Searching for the best lower bound from a fixed number of operators: 4 electrons in 4 orbitals of the penta-2,4-dieniminium ion

The penta-2,4-dieniminium ion (C₅H₈N⁺, SMILES C=C/C=C/C=[NH2+], with its heavy atoms numbered from the left). Bond lengths in Å: C3–C4 1.37; C4–C5 1.40; C5–N 1.31. We keep 4 electrons in 4 delocalized RHF/6-31G orbitals, named by their main parts, and freeze the other 40. Filled in the mean field: 1 = p(C4) + p(C5) + p(N), 2 = p(C3) + p(C4) − p(N). Empty: 3 = p(C3) − p(C5) + p(N), 4 = p(C3) − p(C4) + p(C5).

Let a_p and b_p remove an up and a down electron from orbital p, and E_pq = a_p†a_q + b_p†b_q. Then H = Σ h_pq E_pq + ½ Σ (pq|rs) (E_pq E_rs − δ_qr E_ps) is defined by these rounded integrals, with h_pq = h_qp and (pq|rs) = (qp|rs) = (rs|pq). Any others are set to zero. That can drop small repulsion integrals, apart from their mean field, which we add to h. With that and the rounding, this H is only a model of the active space. Energies are in millihartree.
h11 = −1710, h22 = −1438, h33 = −1222, h44 = −1058, h12 = 54, h13 = 21, h14 = 16, h23 = 121, h24 = 50, h34 = 156
(11|11) = 457, (11|22) = 307, (11|33) = 344, (11|44) = 294, (22|22) = 363, (22|33) = 312, (22|44) = 369, (33|33) = 377, (33|44) = 352, (44|44) = 418
(12|12) = 90, (13|13) = 76, (14|14) = 37, (23|23) = 69, (24|24) = 81, (34|34) = 116
(11|12) = −84, (11|13) = 17, (11|14) = −8, (11|23) = −89, (11|24) = 4, (11|34) = −103, (22|12) = 30, (22|13) = 6, (22|14) = −24, (22|23) = 7, (22|24) = −45, (22|34) = 13, (33|12) = 3, (33|13) = −27, (33|14) = 30, (33|23) = −4, (33|24) = 24, (33|34) = −26, (44|12) = 62, (44|13) = −32, (44|14) = 2, (44|23) = 26, (44|24) = −44, (44|34) = 17
(12|13) = −50, (12|14) = 13, (12|23) = 51, (12|24) = −39, (12|34) = 42, (13|14) = −38, (13|23) = −4, (13|24) = 22, (13|34) = 33, (14|23) = 10, (14|24) = 25, (14|34) = −13, (23|24) = 13, (23|34) = 78, (24|34) = 17

E₀ is the lowest energy of this finite-basis H for 4 electrons with total spin 0. ⟨H⟩ is linear in the moments γ_pq = ⟨E_pq⟩ and Γ(pq|rs) = ⟨E_pq E_rs⟩ − δ_qr γ_ps, the spin-free one- and two-electron reduced density matrices (RDMs). As H is real, we can take the state to be real, with γ_pq = γ_qp and Γ(pq|rs) = Γ(rs|pq) = Γ(qp|sr). Minimizing ⟨H⟩ over all values of the moments that meet a chosen set of necessary conditions is a semidefinite program, and gives a lower bound (the variational 2-RDM method, or bootstrap).

Our operators are the excitations E_pq, the triplet excitations M_pq = √6 b_p†a_q, the singlet pairs S_pq = b_q a_p + b_p a_q, the triplet pairs T_pq = √6 a_q a_p, the hole pairs S† and T†, and c_p = √2 a_p and c†. The square roots only clear fractions. Averaging a state over all directions of its spin leaves γ and Γ unchanged, so we always do so, for trial states too. Then γ and Γ determine the averages of our operators' products. Normal ordering gives
⟨E_pq†E_rs⟩ = δ_pr γ_qs + Γ(qp|rs)
⟨M_pq†M_rs⟩ = 3δ_pr γ_qs − Γ(qp|rs) − 2Γ(qs|rp)
⟨S_pq†S_rs⟩ = Γ(pr|qs) + Γ(ps|qr)
For holes, add 2δ_pq w_rs + 2δ_rs w_pq − δ_ps w_rq − δ_rq w_ps to each Γ(pq|rs), where w = δ − γ.

The N-representability conditions that we impose are:
- Sum rules, two for the number of electrons and one for the total spin: Σ γ_pp = 4, Σ_r Γ(pq|rr) = 3γ_pq and Σ_r Γ(pr|rq) = 0.
- Box bounds: 0 ≤ γ_pp ≤ 2, 0 ≤ Γ(pp|qq) ≤ 4, and any other γ is within ±1 and Γ within ±2.
- ⟨A†A⟩ ≥ 0 for each single operator A above.
- The square O†O has ⟨O†O⟩ ≥ 0 for every real combination O of the operators in a chosen basis, so that their moment matrix ⟨A†B⟩ is positive semidefinite. It has a block for each type of operator, and the constant 1 counts as type E. Complete blocks give the P (S, T), Q (S†, T†) and G (E, M) conditions.

This H is small enough to diagonalize, so we do that first. To make a trial state, we take the main kets of the exact lowest state, and optimize and round their amplitudes. This trial state, which we don't normalize, gives an upper bound. In its kets, pq creates the singlet pair a_p†b_q† + a_q†b_p†, and pp creates a_p†b_p†.
ψ = 200|11 22⟩ − 18|11 33⟩ − 17|11 44⟩ − 17|22 33⟩ + 9|22 34⟩ + 8|11 23⟩ − 7|11 34⟩ + 6|12 44⟩ − 6|22 44⟩ − 4|13 22⟩ − 3|12 33⟩ − 3|13 24⟩ + 3|14 22⟩ + 3|33 44⟩ + 2|12 34⟩ − 2|23 44⟩
Its energy is U ≈ −4456.305, and its correlation energy, counted from its first ket, is 28. The orbitals hold 1.97, 1.96, 0.04 and 0.03 electrons. By the gap we mean U minus the lower bound, and by a gain or loss a rise or fall of the lower bound. We also solve with complete blocks beforehand, and use that bound and E₀ to judge our progress and decide when to stop.

We start with the operators that act only within orbitals {1, 3} or {2, 4}:
Complete blocks: c, c†
Block E: 1, E11, E13, E22, E24, E31, E33, E42, E44
Block M: M11, M13, M22, M24, M31, M33, M42, M44
Block S: all but S12, S14, S23 and S34
Block S†: all but S12†, S14†, S23† and S34†
Block T: T13, T24
Block T†: T13†, T24†
The bound is then −8344.

We may add 12 operators, and want the smallest gap. We first choose them greedily. At each step we look for single operators or small groups that would rule out the current minimizer, and shortlist them, mainly by cheap estimates that use ψ. We try each candidate by solving again, and keep the one that raises the bound most per operator. Those that we show or work through are picked afterwards: the winner, and a sample that favours large gains and violations. Choices are made before rounding, and ties or very near ties are broken arbitrarily. Gains, losses and computed bounds follow from the rounded gaps, so a very small gain or loss shows as zero. Moments, matrix entries, weights and other diagnostics are each rounded from unrounded values, so they can disagree in the last digits, or show as zero when small. Numbers are computed in floating point unless they are called proved. Proved bounds are rounded outwards, and the windows between them come from the printed numbers, as do percentages. By the minimizer we mean the optimal moments, taken near their analytic centre if they aren't unique.

The dual solution is a certificate: it writes ⟨H⟩ as the bound plus nonnegative terms, such as weighted squares. A term's slack is its value in ψ, so the slacks add up to the gap and show where the bound, or ψ, falls short. In a tight certificate, an operator's square can therefore have a large weight only if the operator nearly annihilates ψ. A certificate's split into squares isn't unique, so squares that we quote in different places can come from different splits.

Step 1. The gap is 3888. We try 30 candidates, and show 12.
Terms with most slack, taking at most one from each block: 187(2 − Γ(11|12)) has 375; 134(2 − Γ(12|31)) has 277.
(a) The minimizer has Γ(34|44) = −2 (0.01 in ψ; coefficient 34 in ⟨H⟩, counting every term with this moment), Γ(33|44) = 0.03, Γ(34|43) = −0.03 and Γ(44|44) = 0.04. For O = S34 + S44,
⟨O†O⟩ = [Γ(33|44) + Γ(34|43)] + 2Γ(44|44) + 4Γ(34|44) = 0.00 + 0.08 − 8.00 = −7.92, against 0.08 in ψ.
Adding S34 would constrain Γ(23|44), Γ(34|44), Γ(13|14), Γ(14|33) and 2 more, whose box-bound terms have slack 188 + 172 + 145 + 134 + 180 = 819. It gains 717.
(b) The minimizer has Γ(11|23) = 2 (0.14 in ψ; coefficient −178 in ⟨H⟩), Γ(12|31) = 2 (−0.07 in ψ; coefficient −100 in ⟨H⟩), γ23 = −0.57 (0.07 in ψ; coefficient 242 in ⟨H⟩), γ22 = 1.80, γ33 = 0.20, Γ(11|22) = 3.54, Γ(11|33) = 0.33, Γ(12|21) = −1.78 and Γ(13|31) = −0.13. For O = M12 + M13,
⟨O†O⟩ = [3γ22 − 2Γ(11|22) − Γ(12|21)] + [3γ33 − 2Γ(11|33) − Γ(13|31)] + 2[3γ23 − 2Γ(11|23) − Γ(12|31)] = 0.10 + 0.07 − 15.42 = −15.25, against 0.1 in ψ.
Adding M12 would constrain Γ(11|12), Γ(12|31), Γ(11|23), Γ(12|44) and 7 more, whose box-bound terms have slack 375 + 277 + 253 + 235 + 792 = 1932. It gains 1529.
(c) The minimizer has Γ(14|44) = −2 (0.00 in ψ; coefficient 4 in ⟨H⟩) and Γ(11|34) = 2 (0.02 in ψ; coefficient −206 in ⟨H⟩). For A = M14, B = M13 and C = M44,
⟨A†A⟩ = 3γ44 − 2Γ(11|44) − Γ(14|41) = 0.06
⟨A†B⟩ = 3γ34 − 2Γ(11|34) − Γ(13|41) = −6.13, ⟨B†B⟩ = 3γ33 − 2Γ(11|33) − Γ(13|31) = 0.06
⟨A†C⟩ = −3Γ(14|44) = 6, ⟨B†C⟩ = −Γ(13|44) − 2Γ(14|43) = 0.00, ⟨C†C⟩ = 3γ44 − 3Γ(44|44) = 0.02
So O = A + 0.7B − 0.7C has ⟨O†O⟩ = −17, against less than 0.1 in ψ.
Adding M14 would constrain Γ(11|34), Γ(12|44), Γ(13|41), Γ(12|24) and 8 more, whose box-bound terms have slack 253 + 235 + 205 + 159 + 699 = 1551. It gains 1520.
Gains from other candidates: E12 → 1282; E21 → 1419; E23 → 644; E32 → 544; M21 → 1327; M32 → 585; M43 → 839; S12† → 1399; T34 → 42.
We keep M12. Since M12 puts an electron into the nearly full orbital 1, it nearly annihilates ψ, and its square averages to only 0.076 there. The new certificate has M12 in the square of M12 + 0.53 M13 − 0.49 M44 + 0.14 M24 + …, with weight 93, and its cross terms with M12 supply all of the coefficient −78 of Γ(12|42) in ⟨H⟩.

Step 2. The gap is 2359. We try 32 candidates, and show 8.
(a) The minimizer has Γ(23|24) = −2 (−0.07 in ψ; coefficient 26 in ⟨H⟩) and Γ(23|44) = −2 (0.00 in ψ; coefficient 52 in ⟨H⟩). For A = S34†, B = S22† and C = S24†,
⟨A†A⟩ = 2 − γ33 − γ44 + Γ(33|44) + Γ(34|43) = 0.38
⟨A†B⟩ = 2Γ(23|24) = −4, ⟨B†B⟩ = 4 − 4γ22 + 2Γ(22|22) = 0.92
⟨A†C⟩ = −γ23 + Γ(23|44) + Γ(24|43) = −3.68, ⟨B†C⟩ = −2γ24 + 2Γ(22|24) = −0.53, ⟨C†C⟩ = 2 − γ22 − γ44 + Γ(22|44) + Γ(24|42) = 0.33
So O = A + 0.7B + 0.7C has ⟨O†O⟩ = −10, against 1.7 in ψ.
Adding S34† would constrain Γ(13|34), Γ(34|44), Γ(13|14), Γ(14|33) and 3 more, whose box-bound terms have slack 179 + 172 + 145 + 81 + 194 = 771. It gains 665.
(b) The minimizer has Γ(11|14) = 2 (0.03 in ψ; coefficient −16 in ⟨H⟩), γ14 = −0.60 (0.03 in ψ; coefficient 32 in ⟨H⟩), γ11 = 1.00, γ44 = 0.63, Γ(11|11) = 1.00, Γ(11|44) = 1.18 and Γ(14|41) = −0.55. For O = M11 + M14,
⟨O†O⟩ = [3γ11 − 3Γ(11|11)] + [3γ44 − 2Γ(11|44) − Γ(14|41)] + 2[3γ14 − 3Γ(11|14)] = 0.00 + 0.08 − 15.60 = −15.52, against less than 0.1 in ψ.
Adding M14 would constrain Γ(11|34), Γ(13|41), Γ(13|34), Γ(13|14) and 6 more, whose box-bound terms have slack 253 + 205 + 179 + 145 + 396 = 1178. It gains 1351.
Gains from other candidates: E43 → 958; M41 → 869; M43 → 855; S34 → 835; S23† → 365; T14† and T23† → 177.
We keep M14. Since M14 takes an electron from the nearly empty orbital 4, it nearly annihilates ψ, and its square averages to only 0.028 there. The new certificate has M14 in the square of M14 + 0.55 M13 − 0.31 M24 − 0.25 M33 + …, with weight 96, and its cross terms with M14 supply 119 of the coefficient 124 of Γ(12|44) in ⟨H⟩.

Step 3. The gap is 1008. We try 31 candidates, and show 13.
Slack in each block or other part of the certificate, leaving out any that rounds to zero: box bounds 675, single operators 2, E 62, M 129, S 37, S† 33, c 67, c† 3.
(a) The minimizer has Γ(33|34) = 2 (0.00 in ψ; coefficient −52 in ⟨H⟩) and Γ(24|34) = −2 (−0.01 in ψ; coefficient 34 in ⟨H⟩). For A = M43, B = M24 and C = M33,
⟨A†A⟩ = 3γ33 − 2Γ(33|44) − Γ(34|43) = 2.07
⟨A†B⟩ = −3Γ(24|34) = 6, ⟨B†B⟩ = 3γ44 − 2Γ(22|44) − Γ(24|42) = 0.80
⟨A†C⟩ = −3Γ(33|34) = −6, ⟨B†C⟩ = −2Γ(23|34) − Γ(24|33) = 0.17, ⟨C†C⟩ = 3γ33 − 3Γ(33|33) = 0.57
So O = A − 0.8B + 0.8C has ⟨O†O⟩ = −16, against 0.1 in ψ.
Adding M43 would constrain Γ(33|34), Γ(13|43), Γ(24|43), Γ(23|44) and 5 more, whose box-bound terms have slack 167 + 132 + 73 + 71 + 122 = 565. It gains 493.
(b) The minimizer has Γ(23|44) = −2 (0.00 in ψ; coefficient 52 in ⟨H⟩), Γ(24|43) = −2 (0.00 in ψ; coefficient 34 in ⟨H⟩), Γ(22|44) = 0.31, Γ(24|42) = 0.13, Γ(33|44) = 0.71 and Γ(34|43) = −0.48. For O = S24 + S34,
⟨O†O⟩ = [Γ(22|44) + Γ(24|42)] + [Γ(33|44) + Γ(34|43)] + 2[Γ(23|44) + Γ(24|43)] = 0.44 + 0.23 − 8.00 = −7.33, against 0.03 in ψ.
Adding S34 would constrain Γ(33|34), Γ(24|43), Γ(23|44), Γ(23|24) and Γ(34|44), whose box-bound terms have slack 167 + 73 + 71 + 50 + 5 = 366. It gains 473.
(c) The minimizer has Γ(33|34) = 2 (0.00 in ψ; coefficient −52 in ⟨H⟩), γ33 = 1.00, γ34 = −0.22, γ44 = 0.52 and Γ(33|33) = 0.81. For O = M33 + M34,
⟨O†O⟩ = [3γ33 − 3Γ(33|33)] + [3γ44 − 2Γ(33|44) − Γ(34|43)] + 2[3γ34 − 3Γ(33|34)] = 0.57 + 0.62 − 13.32 = −12.13, against 0.1 in ψ.
Adding M34 would constrain Γ(33|34), Γ(13|43), Γ(24|43), Γ(23|44) and 5 more, whose box-bound terms have slack 167 + 132 + 73 + 71 + 122 = 565. It gains 418.
Gains from other candidates: E12 → 127; E23 → 160; E32 → 148; E34 → 467; M32 → 266; S14 → 171; S23 → 175; S34† → 390; T23 → 12; T12† → 36.
We keep M43.

Step 4. The gap is 515. We try 31 candidates, and show 12.
(a) The minimizer has Γ(23|33) = 2 (−0.01 in ψ; coefficient −8 in ⟨H⟩), γ22 = 1.58, γ23 = −0.42, γ33 = 1.00, Γ(22|33) = 1.41, Γ(23|32) = −0.44 and Γ(33|33) = 0.87. For O = M33 + 0.9 M32,
⟨O†O⟩ = [3γ33 − 3Γ(33|33)] + 0.81[3γ22 − 2Γ(22|33) − Γ(23|32)] + 1.8[3γ23 − 3Γ(23|33)] = 0.39 + 1.91 − 13.07 = −10.77, against 5.2 in ψ.
Adding M32 gains 202.
(b) The minimizer has Γ(24|43) = −2 (0.00 in ψ; coefficient 34 in ⟨H⟩), Γ(24|42) = 0.18 and Γ(34|43) = −0.42. For O = E43 + 0.8 E42,
⟨O†O⟩ = [γ33 + Γ(34|43)] + 0.64[γ22 + Γ(24|42)] + 1.6[γ23 + Γ(24|43)] = 0.58 + 1.13 − 3.87 = −2.16, against 1.4 in ψ.
Adding E43 gains 96.
Gains from other candidates: E23 → 107; E32 → 103; E34 → 84; M23 → 170; S34 → 186; S23† → 100; S34† → 148; T12† → 12; T12†, T23† and T34† → 64; T23† → 30.
We keep M32. The new certificate has M32 in the square of M31 + 0.71 M12 − 0.51 M32 + 0.48 M44 + …, with weight 26, and its cross terms with M32 supply 25 of the coefficient 34 of Γ(24|43) in ⟨H⟩.

If a square averages to −v at the minimizer, forcing it up to zero should raise the bound by about kv²/2, where k is its stiffness. A new operator often gains more than that, since it allows other squares too. One extra solve gives the stiffness of every square: 1/k = gᵀ(∇²Φ)⁻¹g, where g is the gradient of that average with respect to the independent moments, and Φ = −μ Σ log det is the interior-point solver's barrier, summed over the blocks and scalar inequalities, at the central path's point with μ = gap/200. These estimates can be a poor guide, so we leave them out at steps where box bounds account for much of the gap.

Step 5. The gap is 313. We try 33 candidates, and show 10.
Slack by part: single operators 1, E 20, M 250, S 10, S† 26, T† 1, c 2, c† 3.
Terms with most slack: the square of M31 + 0.84 M44 + 0.68 M12 − 0.47 M32 + … with weight 29 has 206.
(a) The minimizer has γ11 = 1.00 (1.97 in ψ), Γ(11|12) = 0.75 (0.00 in ψ; coefficient −168 in ⟨H⟩), Γ(11|11) = 0.97, Γ(11|22) = 1.80 and Γ(12|21) = −1.00. For O = M11 + 0.9 M21,
⟨O†O⟩ = [3γ11 − 3Γ(11|11)] + 0.81[3γ11 − 2Γ(11|22) − Γ(12|21)] − 5.4Γ(11|12) = 0.09 + 0.32 − 4.05 = −3.64, against 0.12 in ψ.
Adding M21 would give the enlarged matrix the lowest eigenvalue −3.4, whose eigenvector's square has stiffness 18, which suggests a gain of 104. It gains 71.
(b) The minimizer has γ12 = 0.64 (0.00 in ψ; coefficient 108 in ⟨H⟩), Γ(22|22) = 1.33 (1.95 in ψ), γ22 = 1.57 and Γ(12|22) = 0.14. For O = S12† + 0.9 S22†,
⟨O†O⟩ = [2 − γ11 − γ22 + Γ(11|22) + Γ(12|21)] + 0.81[4 − 4γ22 + 2Γ(22|22)] + 1.8[2Γ(12|22) − 2γ12] = 0.23 + 0.31 − 1.80 = −1.26, against 0.08 in ψ.
Adding S12† would give eigenvalue −1.3 and stiffness 81, so we expect 68. It gains 90.
(c) The minimizer has Γ(23|44) = −1.51 (0.00 in ψ; coefficient 52 in ⟨H⟩) and γ34 = −0.60 (0.00 in ψ; coefficient 312 in ⟨H⟩). For A = M34, B = M24 and C = M33,
⟨A†A⟩ = 3γ44 − 2Γ(33|44) − Γ(34|43) = 0.36
⟨A†B⟩ = −2Γ(23|44) − Γ(24|43) = 2.31, ⟨B†B⟩ = 3γ44 − 2Γ(22|44) − Γ(24|42) = 0.63
⟨A†C⟩ = 3γ34 − 3Γ(33|34) = −2.35, ⟨B†C⟩ = −2Γ(23|34) − Γ(24|33) = 0.26, ⟨C†C⟩ = 3γ33 − 3Γ(33|33) = 0.46
So O = A − 0.7B + 0.7C has ⟨O†O⟩ = −5.9, against 0.12 in ψ.
Adding M34 would give eigenvalue −3.6 and stiffness 4.6, so we expect 30. It gains 85.
Gains from other candidates: E21 → 62; E34 → 79; S14 → 61; S23 → 50; S34 → 65; S23† → 27; T34 → 49.
We keep S12†.

In tables, O combines the new operators, and perhaps some already in the basis, so that its square has a negative average at the minimizer.

Steps 6 to 12, showing only what we keep:
step | gap | add | O | ⟨O†O⟩ | in ψ | gain
6 | 223.4 | E34 | E34 − 0.6 E24 + 0.5 E44 | −1.0 | 0.06 | 82.9
7 | 140.5 | S23† | S23† − 0.9 S22† | −2.1 | 0.05 | 75.3
8 | 65.2 | S34 | S24 + 0.9 S34 | −0.80 | 0.022 | 21.7
9 | 43.5 | S23 | S23 + 0.9 S24 + 0.6 S34 | −0.39 | 0.012 | 13.9
10 | 29.60 | S34† | S11† − 0.9 S12† − 0.4 S34† + 0.2 S33† | −0.30 | 0.19 | 10.39
11 | 19.21 | E12 | E12 − 0.7 E33 + 0.7 E44 | −0.24 | 0.047 | 5.79
12 | 13.42 | S12 | S44 + 0.5 S34 + 0.2 S12 + 0.1 S22 | −0.054 | 0.030 | 2.64

With 12 operators added, the bound is −4467.09 and the gap is 10.78.

Later choices can make earlier ones redundant, so we next try swaps. We take out each of the added operators in turn, try up to 20 likely others in its place, and list the best of them. For up to seven rounds we make the best swap, unless it gains very little. After the first round, a table may show only the best swap and a random sample of the others.

Swap 1. The gap is 10.78.
Terms with most slack: the square of E34 − 0.98 E11 − 0.75 E24 + 1.82 + … with weight 61 has 2.4; the square of S11† + 0.41 S22† + 0.32 S12† − 0.24 S13† + … with weight 59 has 1.5.
take out | gap without it | put in | gap then
E12 | 17.31 | E21 | 12.85
E34 | 66.4 | S14 | 28.19
M12 | 12.18 | S14† | 8.88
M14 | 53.8 | E14 | 11.62
M32 | 10.82 | S14† | 8.73
M43 | 13.57 | S14† | 8.82
S12 | 13.42 | S14 | 11.19
S23 | 18.01 | S14† | 12.83
S34 | 27.88 | M34 | 18.70
S12† | 22.38 | S14 | 15.86
S23† | 25.94 | M21 | 15.68
S34† | 15.71 | S14† | 12.28
Without M32, the minimizer has γ44 = 0.056 (0.028 in ψ) and Γ(12|32) = −0.017 (−0.002 in ψ; coefficient 102 in ⟨H⟩). For A = S14†, B = S13†, C = S22† and D = S34†,
⟨A†A⟩ = 2 − γ11 − γ44 + Γ(11|44) + Γ(14|41) = 0.020
⟨A†B⟩ = −γ34 + Γ(11|34) + Γ(13|41) = 0.030, ⟨B†B⟩ = 2 − γ11 − γ33 + Γ(11|33) + Γ(13|31) = 0.030
⟨A†C⟩ = 2Γ(12|42) = 0.022, ⟨B†C⟩ = 2Γ(12|32) = −0.035, ⟨C†C⟩ = 4 − 4γ22 + 2Γ(22|22) = 0.12
⟨A†D⟩ = −γ13 + Γ(13|44) + Γ(14|43) = 0.08, ⟨B†D⟩ = −γ14 + Γ(13|34) + Γ(14|33) = −0.06, ⟨C†D⟩ = 2Γ(23|24) = −0.11, ⟨D†D⟩ = 2 − γ33 − γ44 + Γ(33|44) + Γ(34|43) = 1.90
So O = A − 0.9B − 0.5C − 0.1D has ⟨O†O⟩ = −0.052, against 0.014 in ψ.
We swap M32 for S14†.

Swap 2. The gap is 8.73.
Slack by part: E 3.3, M 1.2, S 1.9, S† 1.7, T 0.3, T† 0.3.
take out | gap without it | put in | gap then
E12 | 13.98 | E21 | 10.13
M12 | 8.91 | S14 | 7.88
S12 | 11.83 | S14 | 9.96
S23 | 12.88 | S14 | 10.86
S34 | 23.42 | E23 | 14.68
S12† | 19.78 | S14 | 14.97
Without M12, the minimizer has Γ(12|44) = −0.035 (−0.013 in ψ; coefficient 124 in ⟨H⟩), Γ(23|43) = −0.010 (0.000 in ψ; coefficient 156 in ⟨H⟩), Γ(11|44) = 0.048, Γ(13|43) = −0.009, Γ(14|41) = −0.027, Γ(14|42) = 0.007, Γ(22|44) = 0.023, Γ(24|42) = −0.005 and Γ(33|33) = 0.05. For O = S24 + 0.9 S14 + 0.3 S33,
⟨O†O⟩ = [Γ(22|44) + Γ(24|42)] + 0.81[Γ(11|44) + Γ(14|41)] + 0.18Γ(33|33) + 1.8[Γ(12|44) + Γ(14|42)] + 1.2Γ(23|43) + 1.08Γ(13|43) = 0.018 + 0.017 + 0.009 − 0.050 − 0.012 − 0.010 = −0.028, against 0.012 in ψ.
We swap M12 for S14.

Swap 3. The gap is 7.88.
Terms with most slack: the square of E34 − 0.9 E11 + 0.78 E12 + 1.83 + … with weight 69 has 2.4; the square of S44 − 0.83 S34 + 0.77 S33 − 0.34 S23 + … with weight 34 has 1.1.
take out | gap without it | put in | gap then
E12 | 17.82 | T14 | 9.48
M43 | 8.04 | M41 | 7.00
S14 | 8.91 | M41 | 8.10
S23 | 11.53 | M41 | 9.73
S12† | 84.9 | M12 | 14.97
We swap M43 for M41.

Swap 4. The gap is 7.00.
take out | gap without it | put in | gap then
E12 | 15.74 | E14 | 7.86
E34 | 51.7 | E43 | 10.26
M14 | 14.66 | E21 | 7.73
M41 | 8.04 | E14 | 7.50
S12 | 9.17 | T23 | 8.13
S14 | 8.40 | E21 | 7.57
S23 | 15.04 | E43 | 8.76
S34 | 28.08 | E23 | 12.24
S12† | 84.3 | M12 | 12.78
S14† | 8.27 | E43 | 7.55
S23† | 22.08 | E21 | 8.56
S34† | 9.61 | E14 | 8.82
These swaps would gain very little, if anything, so we stop.

A greedy search favours the blocks that it has already opened. So for each block that lacks more than 4 operators at the start, we also try filling it first, and using the others only once it stops gaining. In both stages we undo any last steps that gain little per operator. These are the operators picked, with the gap after each:
Block E first: E21 → 2469; E34 → 1595; E23 → 780; E14 → 204.6; E12 → 69.3; E32 → 42.9; E41 → 27.33; E43 → 21.72; S34 → 17.78; S23 → 15.26; S12 → 12.29; S14 → 10.75.
Block M first: M12 → 2359; M14 → 1008; M43 → 515; M32 → 313; M34 → 227.7; M23 → 149.6; M21 → 116.0; M41 → 96.6; S12† → 50.5; E34 → 28.02; S14 → 21.82; S34† → 18.10.
We also try a beam search, with a tighter shortlist. It extends each basis by only its most promising candidates, and keeps the best four such bases of each size, counting those with equal gaps as one. It picks these, with the gap after each: M12 → 2359; M14 → 1008; E34 → 541; E23 → 289.4; S12† → 108.5; S23† → 60.0; S34† → 36.3; E12 → 27.80; S14† → 18.88; S23 and S34 → 11.50; S12 → 8.57.

We can also work downwards, by completing blocks and then repeatedly dropping the new operators that the certificate needs least, until few enough are left:
blocks completed | new operators | gap with them all | left after pruning | gap
all | 32 | 2.125 | E12, E14, E23, E41, S12, S14, S23, S34, S12†, S23†, S34†, T14† | 7.90

The best choice that we kept is E12, E34, M14, M41, S12, S14, S23, S34, S12†, S14†, S23† and S34†, with a gap of 7.00 against the greedy 10.78. It has 9 operators in common with the greedy choice.

Completing every block, which gives all of P, Q and G, would leave a gap of 2.125. Adding the T1 and T2 conditions as well, ⟨O†O + OO†⟩ ≥ 0 for every cubic O, would leave 0.222.

The sum-of-squares certificate for the conditions that we chose, rounded to rational numbers and verified in exact arithmetic, proves E₀ ≥ −4463.31. These are some of its main squares:
weight | operator | slack
136 | S34 + 0.39 S23 + 0.36 S24 + 0.2 S44 + … | 0.2
74 | E34 − 0.85 E11 − 0.59 E24 + 1.4 + … | 1.9
61 | S33 + 0.47 S24 + 0.47 S14 + 0.38 S44 + … | 0.5
57 | S11† − 0.42 S13† + 0.37 S14† + 0.29 S22† + … | 0.6
46 | S24 − 0.77 S44 + 0.49 S14 + 0.18 S13 + … | 0.4
43 | S22† + 0.6 S13† − 0.59 S14† + 0.32 S23† + … | 0.3

With the trial state, we have proved −4463.31 ≤ E₀ ≤ −4456.30, a window of 7.01, or 25% of ψ's correlation energy. Our earlier diagonalization gave E₀ ≈ −4456.53, so the lower bound is off by 6.78 and the upper by 0.23.